The best order of 5 unequal ions in a linear harmonic trap

5 classical particles move on the x axis: 1 of kind A (charge q = 1, trap energy 0.5x²), 1 of kind B (charge q = 1, trap energy x²), 2 of kind C (charge q = 1, trap energy 2x²) and 1 of kind D (charge q = 2, trap energy 1.5x²). A pair at distance r adds qq′/r. Find the order in the ground state, and enclose its energy E₀.

Bounds, including the cost of other orders, are rounded outwards (lower ones down, upper ones up), and the closest rival's energy down and its slack up. Percentages come from the printed bounds.

Clusters first. Write each trap energy as kx²/2. The k total 14, so Lagrange's identity bounds the trap energy below by Σ_pairs kk′r²/28, and each pair can be minimized alone.
pair | number | energy | best r | minimum
AB | 1 | (1/14)r² + 1/r | 1.913 | 0.7841
AC | 2 | (1/7)r² + 1/r | 1.518 | 0.9880
AD | 1 | (3/28)r² + 2/r | 2.105 | 1.4249
BC | 2 | (2/7)r² + 1/r | 1.205 | 1.2447
BD | 1 | (3/14)r² + 2/r | 1.671 | 1.7952
CC | 1 | (4/7)r² + 1/r | 0.956 | 1.5683
CD | 2 | (3/7)r² + 2/r | 1.326 | 2.2618
So E₀ ≥ 14.56. The sum of a triple's three such pair energies has the minimum (certified as below) ACB 3.093 (×2), ABD 4.255 (×1), ACC 3.716 (×1), ACD 4.761 (×2), BCC 4.371 (×1), BCD 5.512 (×2), CCD 6.532 (×1). Each pair lies in 3 triples, and dividing the total by 3 gives E₀ ≥ 15.20. The 5 clusters of 4, divided by 3, give 15.84.

In a fixed order each pair energy is convex in x′ − x, so it lies above its tangent at trial positions, a constant force qq′/r². The particles then decouple. With G the net force on one from the others, minimizing kx²/2 − Gx gives E ≥ E_trial − Σ (kx − G)²/(2k) for that whole order. Take ABCCD at −1.9, −1, −0.3, 0.3, 1.2. For each later particle, a row gives the distance, the pair energy and the force on that particle.
A₁ | 0.9, 1.111, 1.235 | 1.6, 0.625, 0.391 | 2.2, 0.455, 0.207 | 3.1, 0.645, 0.208
B₂ | 0.7, 1.429, 2.041 | 1.3, 0.769, 0.592 | 2.2, 0.909, 0.413
C₃ | 0.6, 1.667, 2.778 | 1.5, 1.333, 0.889
C₄ | 0.9, 2.222, 2.469
particle | G | kx | slack
A₁ | −2.041 | −1.9 | 0.00994
B₂ | −1.811 | −2 | 0.00893
C₃ | −1.235 | −1.2 | 0.000153
C₄ | 1.108 | 1.2 | 0.00106
D₅ | 3.979 | 3.6 | 0.0239
The rows' pair energies sum to 2.836 + 3.107 + 3 + 2.222, and the trap adds 5.325. The minimum for ABCCD is therefore in [16.446, 16.490].

trial for ABCCD | lower | upper | gap/E₀
equal spacing 0.8 from −1.9, matched to the equilibrium | 14.9 | 16.9 | 12%
equilibrium rounded to 0.1 | 16.446 | 16.490 | 0.27%
equilibrium rounded to 0.01 | 16.4754 | 16.4791 | 0.022%
equilibrium rounded to 0.001 | 16.478472 | 16.478490 | 0.00011%
Measured from the final upper bound, the cluster bounds leave 12%, 7.8% and 3.9%.

The closest rival, ADCCB, taken at −2.03, −0.89, −0.05, 0.55, 1.33, has the unbalanced forces −0.003, 0.004, −0.013, 0.049, 0.003, so it can't go below its energy less its slack, 16.916 − 0.001 = 16.915. Certifying all 30 orders (up to reflection) at their equilibria, in interval arithmetic, took 0.04 s. The table has the lowest 14 and the highest two.
rank | order | spacings | E, at least
1 | ABCCD | 0.94, 0.69, 0.60, 0.93 | 16.478486
2 | ADCCB | 1.14, 0.84, 0.60, 0.78 | 16.916
3 | ACCBD | 1.02, 0.61, 0.61, 0.88 | 17.028
4 | ACBCD | 1.01, 0.58, 0.59, 0.92 | 17.187
5 | ACCDB | 1.02, 0.61, 0.79, 0.89 | 17.333
6 | BACCD | 0.68, 0.69, 0.60, 0.93 | 17.54
7 | ACDCB | 1.02, 0.74, 0.74, 0.77 | 17.93
8 | BCCAD | 0.77, 0.59, 0.63, 0.85 | 18.04
9 | ADCBC | 1.13, 0.83, 0.59, 0.58 | 18.05
10 | ADBCC | 1.12, 0.81, 0.58, 0.61 | 18.22
11 | ABCDC | 0.93, 0.69, 0.75, 0.74 | 18.29
12 | ABDCC | 0.92, 0.83, 0.75, 0.62 | 18.36
13 | BCACD | 0.75, 0.55, 0.57, 0.91 | 18.45
14 | ACBDC | 1.00, 0.57, 0.74, 0.72 | 19.10
29 | CADBC | 0.53, 0.74, 0.72, 0.55 | 21.63
30 | CBADC | 0.54, 0.55, 0.72, 0.70 | 21.79
The first equilibrium's energy is at most 16.478487. So 16.478486 ≤ E₀ ≤ 16.478487, and the ground state is ABCCD. Any inequivalent order costs at least 0.43 more, about 2.6% of E₀.